Ground-state conditions that use the Hamiltonian: 8 electrons in 7 orbitals of fulminic acid with its C–N–O angle at 160°

Fulminic acid (CHNO, SMILES C#[N+][O-]), with its C–N–O angle set to 160°. It lies in the xy plane. Bond lengths in Å: C–N 1.15; N–O 1.18. We keep 8 electrons in 7 delocalized RHF/6-31G* orbitals, named by their main parts, and freeze the other 14. Filled in the mean field: 1 = σ(C–N), 2 = π(C–N) + p(O), 3 = πz(C–N), 4 = π(C–N) − p(O). Empty: 5 = π*(C–N), 6 = πz*(C–N–O), 7 = σ*(C–N).

H = Σ h_pq E_pq + ½ Σ (pq|rs)(E_pq E_rs − δ_qr E_ps), where E_pq = a_p†a_q + b_p†b_q, and a and b annihilate up and down electrons. Our bounds are for this finite model, defined by these rounded integrals, with h_pq = h_qp, (pq|rs) = (qp|rs) = (rs|pq) and all others zero. Repulsion integrals under 12 were replaced by their mean field. All energies are in millihartree.
h11 = −5055, h22 = −3806, h33 = −3875, h44 = −3230, h55 = −3349, h66 = −3412, h77 = −3228, h14 = −21, h15 = 28, h17 = 304, h24 = −324, h25 = 433, h27 = 16, h36 = 392, h45 = 90, h47 = −28, h57 = 12
(11|11) = 849, (11|22) = 510, (11|33) = 613, (11|44) = 436, (11|55) = 558, (11|66) = 558, (11|77) = 774, (22|22) = 523, (22|33) = 438, (22|44) = 457, (22|55) = 470, (22|66) = 450, (22|77) = 492, (33|33) = 545, (33|44) = 382, (33|55) = 479, (33|66) = 515, (33|77) = 594, (44|44) = 470, (44|55) = 424, (44|66) = 406, (44|77) = 431, (55|55) = 521, (55|66) = 483, (55|77) = 567, (66|66) = 523, (66|77) = 566, (77|77) = 766
(12|12) = 54, (13|13) = 91, (14|14) = 41, (15|15) = 31, (16|16) = 31, (17|17) = 152, (23|23) = 15, (24|24) = 145, (25|25) = 104, (26|26) = 12, (27|27) = 23, (35|35) = 14, (36|36) = 143, (37|37) = 39, (45|45) = 113, (47|47) = 22, (56|56) = 19, (57|57) = 49, (67|67) = 47
(11|14) = 21, (11|15) = −15, (11|17) = −70, (11|24) = 136, (11|25) = −93, (11|36) = −63, (11|45) = 19, (11|47) = 14, (22|17) = −75, (22|24) = −23, (22|25) = −73, (22|36) = −94, (22|45) = −80, (33|17) = −36, (33|24) = 88, (33|25) = −65, (33|36) = −45, (33|45) = 19, (44|24) = −58, (44|25) = 14, (44|36) = −25, (44|45) = −51, (55|17) = −30, (55|24) = 66, (55|25) = −55, (55|36) = −32, (55|45) = 13, (66|17) = −38, (66|24) = 50, (66|25) = −52, (66|36) = −45, (77|14) = 21, (77|15) = −15, (77|17) = −45, (77|24) = 129, (77|25) = −75, (77|36) = −37, (77|45) = 39, (77|47) = 13
(12|14) = 43, (12|15) = −15, (12|57) = 45, (13|16) = −16, (13|67) = 60, (14|45) = 13, (14|47) = 13, (14|57) = 37, (15|27) = 24, (15|47) = 19, (16|37) = 32, (17|25) = 84, (17|36) = 113, (17|45) = 75, (23|56) = 14, (24|25) = −44, (24|36) = 20, (24|45) = 88, (24|47) = 16, (24|57) = −14, (25|36) = 82, (25|45) = 38, (27|47) = 17, (36|45) = 81, (45|47) = 12

We want to raise a lower bound on the energy E of the lowest singlet by using that it is an eigenstate, and not just any state. The variational 2-RDM (two-electron reduced density matrix) lower bound, or bootstrap, is a semidefinite program. Its unknowns are the one- and two-body moments (expectation values), and it minimizes ⟨H⟩ under conditions that the true state meets. The moments that it finds, the minimizer, need not be those of any state. They can be taken real, and averaged over spin rotations and the changes of orbitals' signs that leave H unchanged. They obey the sum rules ⟨N⟩ = 8, ⟨E_pq N⟩ = 8⟨E_pq⟩ and ⟨S²⟩ = 0, with ⟨b_p†a_q S₊⟩ = 0 since S₊ = Σ a_p†b_p annihilates a singlet. The usual conditions are ⟨O†O⟩ ≥ 0 for every O that removes two electrons (the P condition), adds two (Q) or moves one (G), and each splits into a singlet and a triplet block by the spin of O. We first tried the removal, attachment and spin-flip conditions below on top of P, Q and G, with thresholds just under the exact ones, but together they closed under 1% of the gap. So, to give them more to do, we start with Q alone. At each step we try further conditions, going on to larger ones, up to a limit, if none gains much. We shortlist them by their results, and from that list keep the cheapest that gains at least nine tenths as much as the best.

For orbital 1, say, α1 = a1†a1, β1 = b1†b1, α1′ = 1 − α1, n1 = E11, m1 = 2 − n1, S1 is its spin, and z1, s1 and d1 project on zero, single and double occupation. A configuration lists the number of electrons in each orbital. The upper bound comes from a trial state, here the lowest singlet eigenvector, at −18995.111. Its main configurations, with their weights rounded down, are 2222000 94.0%, 2220200 1.1%, 2202020 1.1%, 2211110 1.0%, 2112110 0.78%, 1212011 0.38%. Numbers are computed in floating point unless they are called proved. Proved bounds are rounded outwards. Unproved energies and gains can be off by 1 in their last digit, as we round them so that they add up. Working uses the printed numbers, an expectation value given without working uses the unrounded moments, and a 0 may be a small number rounded.

If O takes the state into sectors whose energies are all at least E + Δ, then ⟨O†[H, O]⟩ ≥ Δ⟨O†O⟩. With O a combination of single annihilators (removal) or creators (attachment), this is a matrix condition on the two-body moments, as in the extended Koopmans theorem. For spin flips, O is a combination of the a_p†b_q, and we add the same inequality for O†, which cancels the three-body terms.

We need proved thresholds Δ. The trial state proves E ≤ −18995.110, and P, Q and G prove these bounds on the neighbouring sectors, all rounded outwards.
Removing an electron gives a doublet, at least −18623.278. So removal energies are at least −18623.278 − (−18995.110) ≥ 371.
Adding an electron gives a doublet, at least −18725.037. So attachment energies are at least −18725.037 − (−18995.110) ≥ 270.
Flipping a spin gives a triplet, at least −18826.547. So spin-flip energies are at least −18826.547 − (−18995.110) ≥ 168.

Step 1. Q alone gives −20297.503, which leaves a gap of 1302.392. We show a few of the moments, rounded, in units of 10⁻³. We mostly pick ones that differ a lot from the trial state's, or that a test below depends on.
moment | meaning | trial state | minimizer
n6 | electrons in πz*(C–N–O) | 48 | 1216
n7 | electrons in σ*(C–N) | 12 | −887
n5n6 | electrons in π*(C–N) times electrons in πz*(C–N–O) | 23 | −1632
S5·S7 | spin correlation of π*(C–N) and σ*(C–N) | −2 | 1425
E65² | a pair from π*(C–N) to πz*(C–N–O) | 3 | 2461
E71² | a pair from σ(C–N) to σ*(C–N) | −77 | −1109
E75² | a pair from π*(C–N) to σ*(C–N) | 5 | −4672
Against the trial state, the minimizer changes the terms of H that move no electrons by −542.39. Among the others, it saves most on moving a pair from π*(C–N) to σ*(C–N) (−229.16), then a pair from σ(C–N) to σ*(C–N) (−156.87), then a pair from πz*(C–N–O) to σ*(C–N) (−139.57).
With K = n5 + n6 + n7 electrons excited, ⟨K(K − 1)⟩/⟨K⟩ would be 1 for double excitations alone. It is 1.12 in the trial state and 4.07 in the minimizer, whose excitations come in larger bunches.

The largest Δ at which each condition holds in the trial state is 416 for removal, 283 for attachment and 257 for spin flips, and in the minimizer 351, 388 and 13. That leaves out the eigenvectors of the right-hand side's matrix with eigenvalues under 0.0001.

At each step we search separately for broken removal, attachment and spin-flip inequalities, and reserve up to two numbered tests for them in this step, and up to one in each later step, even if other kinds of test promise more. To find the other numbered tests, we scan thousands of simple inequalities at the minimizer, and pick a few that it breaks, favouring short ones with a large estimated gain.

(1) This tests the energy of flipping a spin in π*(C–N) and πz*(C–N–O), with O = a5†b6 − a6†b5. We write out the commutator's largest terms, with the moments as plain numbers, and add the others last.
⟨[O†, [H, O]]⟩ = ⟨−96 E75² − 154 E65² − 96 E76² + (388/3) S5·S7 − 156 d6 − 152 d5 + 77 n5n6 + …⟩ = −96(−4.672) − 154(2.4608) − 96(−2.9655) + (388/3)(1.425) − 156(0.9997) − 152(0.9207) + 77(−1.6322) + 535.14 ≈ 652.1
⟨O†O + OO†⟩ = ⟨n5 + n6 − n5n6 + (4/3) S5·S6 + 2 E65²⟩ = 7.7377
With Δ = 168, ⟨[O†, [H, O]]⟩ − Δ⟨O†O + OO†⟩ = 652.1 − 168(7.7377) ≈ −647.83, which is impossible. The trial state gives 89.73.

(2) X = α5 + α6 − α7 − 1 takes integer values, so X(X − 1) ≥ 0.
⟨½X(X − 1)⟩ = ⟨1 − α5 − α6 + 2 α7 + α5α6 − α5α7 − α6α7⟩ = 1000 − (−16) − 608 + 2(−443) + (−408) − 571 − (−51) = −1406, which is impossible. The trial state gives 962.

Erdahl's T2 condition is ⟨O†O + OO†⟩ ≥ 0 for any sum O of products of a creator followed by two annihilators. The three-body terms cancel. Braces limit O to some orbitals. Three sets in braces give the orbitals for each of O's three factors.
A condition's cost is its number of Lagrange multipliers: one for an equation or inequality, and r(r + 1)/2 for each spin block with r rows, which makes 3724 for P, Q and G. Its least eigenvalue is that of its matrix at the current minimizer, in the moments' units, with a row for each distinct product of operators. Its gain is the rise in the bound when we add it and solve again.
To search for good orbitals for a type of condition, we estimate the gains of many choices, solve with up to three of the most promising, and list the best. Other candidates may just take the orbitals of a numbered test. In all we solve with 14 conditions, and list 11.
condition | cost | least eigenvalue | gain
(1) alone | 1 | – | 18.245
removal energies ≥ 371 | 28 | – | 0.053
attachment energies ≥ 270 | 28 | – | 0.000
T2 on {1,7} | 39 | −1366 | 609.980
(2) for every choice of orbitals | 105 | – | 612.818
triplet P | 231 | −500 | 723.279
T2 on {5,7}†{2,5}{5,6,7} | 308 | −4116 | 683.408
singlet P | 406 | −1448 | 811.873
singlet G | 1225 | −4146 | 1286.962
triplet G | 1225 | −2226 | 908.507
spin-flip energies ≥ 168 | 1225 | – | 72.498
We keep singlet G, and the gap falls to 15.430.

Step 2. The unit is now 10⁻⁴.
moment | meaning | trial state | minimizer
z3 | πz(C–N) empty | 128 | 225
n5n7 | electrons in π*(C–N) times electrons in σ*(C–N) | 52 | 267
S3·S6 | spin correlation of πz(C–N) and πz*(C–N–O) | −156 | −180
S5·S6 | spin correlation of π*(C–N) and πz*(C–N–O) | −11 | −130
E63² | a pair from πz(C–N) to πz*(C–N–O) | −2156 | −2734
⟨K(K − 1)⟩/⟨K⟩ is 1.77, against 1.12 in the trial state.

(3) X = β3′ + α6 − α3′ takes integer values, so X(X − 1) ≥ 0.
⟨½X(X − 1)⟩ = ⟨α3′ − α3′β3′ − α3′α6 + β3′α6⟩ = 284 − 225 − 275 + 156 = −60, which is impossible. The trial state gives 7.

T1 is like T2, but for products of three annihilators.
(4) This tests the amplitude for moving a pair from πz(C–N) to πz*(C–N–O) with the T1 operators u = a1a6b6, v = a1a7b7 and w = a1a3b3, writing (u,v) for ⟨u†v + vu†⟩.
(u,u) = ⟨α1α6β6 + α1′α6′β6′⟩ = ⟨α1′ − α1′α6 − α1′β6 + α6β6⟩ = 74 − 28 − 47 + 103 = 102
(v,v) = ⟨α1α7β7 + α1′α7′β7′⟩ = ⟨α1′ − α1′α7 − α1′β7 + α7β7⟩ = 74 − 65 − 38 + 30 = 1
(w,w) = ⟨α1α3β3 + α1′α3′β3′⟩ = ⟨1 − α1′ − α3′ − β3′ + α1′α3′ + α1′β3′ + α3′β3′⟩ = 10000 − 74 − 284 − 284 + 21 + 42 + 225 = 9646
(u,v) = ⟨a7†b7†b6a6⟩ = −26
(u,w) = ⟨a6†b6†b3a3⟩ = −1367
(v,w) = ⟨a7†b7†b3a3⟩ = −417
For O = 7u + 5v + w, (O,O) = 49(102) + 25(1) + 9646 + 70(−26) + 14(−1367) + 10(−417) = −10459, which is impossible. The trial state gives 2395. Mixing in 10459/12854 ≈ 81% of the trial state would repair it, so alone it can close at most that much of the gap.

The stability condition is ⟨[O†, [H, O]]⟩ ≥ 0 for every combination O of the E_pq, which keeps N and S and so can't lower the energy.
We solve with 16 conditions, and list 12.
condition | cost | least eigenvalue | gain
(4) alone | 1 | – | 1.004
attachment energies ≥ 270 | 28 | – | 0.000
removal energies ≥ 371 | 28 | – | 0.000
T2 on {3,6} | 39 | −61 | 0.693
(3) for every choice of orbitals | 42 | – | 1.150
T1 on {1}{3,6,7}{3,6,7} | 51 | −146 | 1.568
triplet P | 231 | −12 | 0.234
T2 on {3,4,5}†{3,4}{4,6} | 276 | −86 | 1.561
singlet P | 406 | −349 | 3.815
triplet G | 1225 | −95 | 5.270
spin-flip energies ≥ 168 | 1225 | – | 0.000
stability condition | 1225 | – | 0.000
The last addition has cut the gain of triplet P from 723.279 to 0.234. We keep triplet G, and the gap falls to 10.160.

Step 3.
moment | meaning | trial state | minimizer
z1 | σ(C–N) empty | 17 | 46
S1·S5 | spin correlation of σ(C–N) and π*(C–N) | 10 | 24
S3·S4 | spin correlation of πz(C–N) and orbital 4 | −5 | 30
S4·S6 | spin correlation of orbital 4 and πz*(C–N–O) | 4 | −29
E71² | a pair from σ(C–N) to σ*(C–N) | −773 | −1003
⟨K(K − 1)⟩/⟨K⟩ is 1.60, against 1.12 in the trial state.

(5) The spin of π*(C–N) can couple to σ(C–N) only while that holds one electron, and S1·S5 is −¾ in a singlet and ¼ in a triplet. So S1·S5 ≤ ¼ s1.
⟨¼ s1 − S1·S5⟩ = ¼(37) − 24 = −14.75, which is impossible. The trial state gives 10.7. So alone it can close at most 14.75/25.45 ≈ 58% of the gap.

(6) The spin of σ(C–N) can't pair fully with πz(C–N) and σ*(C–N) at once. They have spin j ≤ 1, and its product with a spin ½ is at least −(j + 1)/2. So S1·(S3 + S7) ≥ −s1.
⟨s1 + S1·S3 + S1·S7⟩ = 37 + (−22) + (−35) = −20, which is impossible. The trial state gives 19.7.

We can ask that a few orbitals have a positive reduced density matrix, with only the electron numbers and spins that the other orbitals can complete. Its higher moments are new unknowns, shared with any other condition on those orbitals. A density matrix has a row for each allowed state. Higher moments are chosen to make the least eigenvalue as large as possible, even where kept conditions share them.
We solve with 14 conditions, and list 10.
condition | cost | least eigenvalue | gain
(5) alone | 1 | – | 0.058
removal energies ≥ 371 | 28 | – | 0.000
attachment energies ≥ 270 | 28 | – | 0.000
T2 on {3,6} | 39 | −18 | 0.220
density matrix of {1,3,7} | 105 | −1.5 | 0.725
(6) for every choice of orbitals | 105 | – | 0.081
triplet P | 231 | 2.5 | 0.000
T2 on {3,6,7}†{3,6}{6,7} | 276 | −62 | 0.669
singlet P | 406 | −186 | 2.572
spin-flip energies ≥ 168 | 1225 | – | 0.000
We keep singlet P, and the gap falls to 7.588.

Step 4.
moment | meaning | trial state | minimizer
d7 | σ*(C–N) doubly occupied | 20 | 34
S3·S5 | spin correlation of πz(C–N) and π*(C–N) | 10 | −49
S3·S7 | spin correlation of πz(C–N) and σ*(C–N) | 10 | 30
S5·S6 | spin correlation of π*(C–N) and πz*(C–N–O) | −11 | 70
E53E64 | electrons from πz(C–N) to π*(C–N) and from orbital 4 to πz*(C–N–O) | 926 | 1614
Against the trial state, the minimizer changes the terms of H that move no electrons by +10.53. Among the others, it saves most on moving two electrons from πz(C–N) and orbital 4 to π*(C–N) and πz*(C–N–O) (−3.97), then two electrons from orbital 2 and πz(C–N) to π*(C–N) and πz*(C–N–O) (−2.53), then two electrons from σ(C–N) and πz(C–N) to πz*(C–N–O) and σ*(C–N) (−2.40).
⟨K(K − 1)⟩/⟨K⟩ is 1.62, against 1.12 in the trial state.

(7) The spin of πz(C–N) can couple to σ*(C–N) only while that holds one electron. So S3·S7 ≤ ¼ s7.
⟨¼ s7 − S3·S7⟩ = ¼(75) − 30 = −11.25, which is impossible. The trial state gives 10.5.

T2′ extends T2 by letting each of its two squares add its own single annihilators, on any of the same orbitals, to O. Doublet or quartet limits O to that spin.
We solve with 38 conditions, and list 12. From a long list like this one we also drop some at random, but never the best of all.
condition | cost | least eigenvalue | gain
attachment energies ≥ 270 | 28 | – | 0.000
removal energies ≥ 371 | 28 | – | 0.000
(7) for every choice of orbitals | 42 | – | 0.063
density matrix of {2,4,5} | 105 | −1.5 | 0.242
density matrix of {1,3,7} | 105 | −1.4 | 0.144
triplet P | 231 | 2.6 | 0.000
T2′ on {2,4,5}†{2,4}{3,6} | 673 | −42 | 0.636
spin-flip energies ≥ 168 | 1225 | – | 0.000
quartet T2 on {2,4,5,7}†{1,3,6}{2,3,4,5,6,7} | 1830 | −40 | 1.667
T1 on {1,3,4,5,6,7} | 2695 | −41 | 1.321
T2′ on {3,4,5,6}†{4,5,6}{2,3,4,6} | 4761 | −89 | 1.380
all of T1 | 6958 | −57 | 4.016
We keep all of T1, and the gap falls to 3.572.

Step 5.
moment | meaning | trial state | minimizer
m3 | holes in πz(C–N) | 479 | 528
m4 | holes in orbital 4 | 408 | 455
n6 | electrons in πz*(C–N–O) | 476 | 542
E63² | a pair from πz(C–N) to πz*(C–N–O) | −2156 | −2263
E63E54 | electrons from πz(C–N) to πz*(C–N–O) and from orbital 4 to π*(C–N) | −2037 | −2235

We solve with 12 conditions, and list 10.
condition | cost | least eigenvalue | gain
removal energies ≥ 371 | 28 | – | 0.000
attachment energies ≥ 270 | 28 | – | 0.000
triplet P | 231 | 5.7 | 0.000
T2 on {2,4,5} | 423 | −2.4 | 0.014
T2 on {2,4,5}†{3,6}{2,4,5} | 837 | −11 | 0.084
spin-flip energies ≥ 168 | 1225 | – | 0.000
density matrices of {2,3,5,6} and {2,4,5,7} | 1804 | −0.25 | 0.240
quartet T2 on {2,4,5,7}†{1,3,6}{2,3,4,5,6,7} | 1830 | −4.9 | 0.108
T2 on {2,3,4,5,6} | 9150 | −12 | 0.166
T2′ on {1,2,3,4,5,7}†{5,6,7}{1,4,5,6,7} | 11355 | −9.9 | 1.169
We keep T2′ on {1,2,3,4,5,7}†{5,6,7}{1,4,5,6,7}, and the gap falls to 2.403.

How much does the threshold matter? The least spin-flip energy, from the sectors' lowest eigenvalues, is 256.7. We impose the spin-flip condition with several thresholds, valid or not.
Δ | bound at the start | with our other additions
68 | −20269.861 | −18997.514
168 | −20225.005 | −18997.514
262 | −19922.388 | −18997.415
287 | −19852.074 | −18982.541
357 | −19414.579 | over 100 above the trial state
From Δ = 287 on, a result lies above the trial state's −18995.111. So a threshold that is only guessed can give a false bound.

Our five additions cost 21169. Leaving out each addition in turn would lose 12.306, 0.067, 0.278, 0.990 and 1.169. For comparison, P, Q and G leave 7.588 alone, or 0.491 with all of T2′.

For the conditions that we kept, the Lagrange multipliers write H as a constant plus terms with nonnegative expectation values (a sum-of-squares certificate, too long to print). Rounding them and the trial state, checking in exact arithmetic and rounding the result outwards proves −18997.515 ≤ E ≤ −18995.110.
Evaluating the certificate in the trial state shows where the remaining gap is, rounded so as to add up: 0.070 in Q, 0.781 in singlet G, 0.046 in triplet G, 0.041 in singlet P, 0.985 in all of T1 and 0.480 in T2′ on {1,2,3,4,5,7}†{5,6,7}{1,4,5,6,7}.